Bounds from the relative motion of a pair: 2 electrons (1 up, 1 down) in a 2D trap at coupling 3

In the 2D continuum and in oscillator units, 2 electrons (1 up, 1 down) have H = Σ (pᵢ² + rᵢ²)/2 + Σ 3/rᵢⱼ, with one pair. Bound the lowest energy E.

Final and intermediate bounds are rounded outwards (lower ones down, upper ones up), with their coefficients rounded in the safe direction. Gaps come from the printed bounds.

1. Hall and Post's identity. Σ pᵢ² = ((Σ pᵢ)² + Σ (pᵢ − pⱼ)²)/2, and the same holds for positions. So H is the centre of mass, at 1, plus h = −∇² + r²/4 + 3/r.

2. The pair. If φu > 0 and Q = r(h − ε)(φu)/φ ≥ 0, then h ≥ ε at that angular momentum, by Barta's inequality. The polynomial u is the series solution of Q = 0, cut off and rounded down.
ε = 3.07, φ = exp(−0.165r²): Q = −ru″ − (1 − 0.66r²)u′ + (3 − 2.41r + 0.1411r³)u.
Then u = 1 + 3r gives Q ≥ 6.59r − 5.25r² + 0.141r³ + 0.423r⁴ ≥ r(r − 1.926)²(1.7703 + 0.423r), term by term.
ε = 3.293, φ = exp(−0.24r²): Q = −ru″ − (1 − 0.96r²)u′ + (3 − 2.333r + 0.0196r³)u.
Then u = 1 + 3r + 1.66r² gives Q ≥ 0.027r + 0.861r² − 0.6660r³ + 0.0588r⁴ + 0.03253r⁵ ≥ r²(r − 2.1)²(0.195 + 0.03253r), term by term.
The first polynomial gives E ≥ 1 + 3.07 = 4.07, and the last E ≥ 1 + 3.293 = 4.293.

3. A trial state. With both in exp(−r²/2), the relative motion has the oscillator energy 1, half of it kinetic, and Σ⟨1/rᵢⱼ⟩ = √(π/2) ≤ 1.2534.

4. The upper bound. Stretching only the relative coordinates by t gives ⟨H⟩ ≤ 1 + 1/(2t²) + t²/2 + 3.7602/t. At t = 1.64, E ≤ 4.824.

Result: 4.293 ≤ E ≤ 4.824. Relative to the trial energy's rise above the free level, 4.824 − 2 = 2.824, the gaps are 26.7% (first polynomial) and 18.8% (last polynomial). The pair's numerical solution, which guided each ε, would raise 4.293 to 4.318 (uncertified).

Second case. 2 electrons (1 up, 1 down) have H = Σ (pᵢ² + rᵢ²)/2 + Σ 5/rᵢⱼ, with one pair.

1. Hall and Post's identity. Σ pᵢ² = ((Σ pᵢ)² + Σ (pᵢ − pⱼ)²)/2, and the same holds for positions. So H is the centre of mass, at 1, plus h = −∇² + r²/4 + 5/r.

2. The pair.
ε = 3.9, φ = exp(−0.115r²): Q = −ru″ − (1 − 0.46r²)u′ + (5 − 3.44r + 0.1971r³)u.
Then u = 1 + 5r gives Q ≥ 21.5r − 14.9r² + 0.197r³ + 0.985r⁴ ≥ r(r − 2.180)²(4.4916 + 0.985r), term by term.
ε = 4.21, φ = exp(−0.205r²): Q = −ru″ − (1 − 0.82r²)u′ + (5 − 3.39r + 0.0819r³)u.
Then u = 1 + 5r + 5.4r² gives Q ≥ 0.01r + 14.1r² − 9.37r³ + 0.409r⁴ + 0.442r⁵ ≥ r²(r − 2.37)²(2.504 + 0.442r), term by term.
ε = 4.322, φ = exp(−0.245r²): Q = −ru″ − (1 − 0.98r²)u′ + (5 − 3.342r + 0.0099r³)u.
Then u = 1 + 5r + 5.41r² + 1.69r³ gives Q ≥ 0.018r + 0.03r² + 0.9832r³ − 0.6299r⁴ + 0.05355r⁵ + 0.01673r⁶ ≥ r³(r − 2.633)²(0.14165 + 0.01673r), term by term.
The first polynomial gives E ≥ 1 + 3.9 = 4.9, and the last E ≥ 1 + 4.322 = 5.322.

3. A trial state. As in the last case.

4. The upper bound. Stretching only the relative coordinates by t gives ⟨H⟩ ≤ 1 + 1/(2t²) + t²/2 + 6.267/t. At t = 1.9, E ≤ 6.242.

Result: 5.322 ≤ E ≤ 6.242. Relative to the trial energy's rise above the free level, 6.242 − 2 = 4.242, the gaps are 31.6% (first polynomial) and 21.7% (last polynomial). The pair's numerical solution would raise 5.322 to 5.332 (uncertified).

Third case. 2 electrons (1 up, 1 down) have H = Σ (pᵢ² + rᵢ²)/2 + Σ 7/rᵢⱼ, with one pair.

1. Hall and Post's identity. Σ pᵢ² = ((Σ pᵢ)² + Σ (pᵢ − pⱼ)²)/2, and the same holds for positions. So H is the centre of mass, at 1, plus h = −∇² + r²/4 + 7/r.

2. The pair.
ε = 4.8, φ = exp(−0.14r²): Q = −ru″ − (1 − 0.56r²)u′ + (7 − 4.24r + 0.1716r³)u.
Then u = 1 + 7r gives Q ≥ 44.76r − 25.76r² + 0.1716r³ + 1.201r⁴ ≥ r(r − 2.627)²(6.4816 + 1.201r), term by term.
ε = 4.99, φ = exp(−0.18r²): Q = −ru″ − (1 − 0.72r²)u′ + (7 − 4.27r + 0.1204r³)u.
Then u = 1 + 7r + 11r² gives Q ≥ 0.73r + 52.1r² − 31.1r³ + 0.842r⁴ + 1.32r⁵ ≥ r²(r − 2.6)²(7.70 + 1.32r), term by term.
ε = 5.14, φ = exp(−0.225r²): Q = −ru″ − (1 − 0.9r²)u′ + (7 − 4.24r + 0.0475r³)u.
Then u = 1 + 7r + 11r² + 5.9r³ gives Q ≥ 0.76r + 0.52r² + 14.5r³ − 8.76r⁴ + 0.522r⁵ + 0.280r⁶ ≥ r³(r − 2.67)²(2.017 + 0.280r), term by term.
ε = 5.189, φ = exp(−0.245r²): Q = −ru″ − (1 − 0.98r²)u′ + (7 − 4.209r + 0.0099r³)u.
Then u = 1 + 7r + 11.19r² + 6.191r³ + 1.136r⁴ gives Q ≥ 0.031r + 0.008r² + 0.00459r³ + 0.16492r⁴ − 0.21753r⁵ + 0.061290r⁶ + 0.011246r⁷ ≥ r⁴(r − 1.31)²(0.09075 + 0.011246r), term by term.
The first polynomial gives E ≥ 1 + 4.8 = 5.8, and the last E ≥ 1 + 5.189 = 6.189.

3. A trial state. As in the last case.

4. The upper bound. Stretching only the relative coordinates by t gives ⟨H⟩ ≤ 1 + 1/(2t²) + t²/2 + 8.7738/t. At t = 2.1, E ≤ 7.497.

Result: 6.189 ≤ E ≤ 7.497. Relative to the trial energy's rise above the free level, 7.497 − 2 = 5.497, the gaps are 30.9% (first polynomial) and 23.8% (last polynomial). The pair's numerical solution would raise 6.189 to 6.211 (uncertified).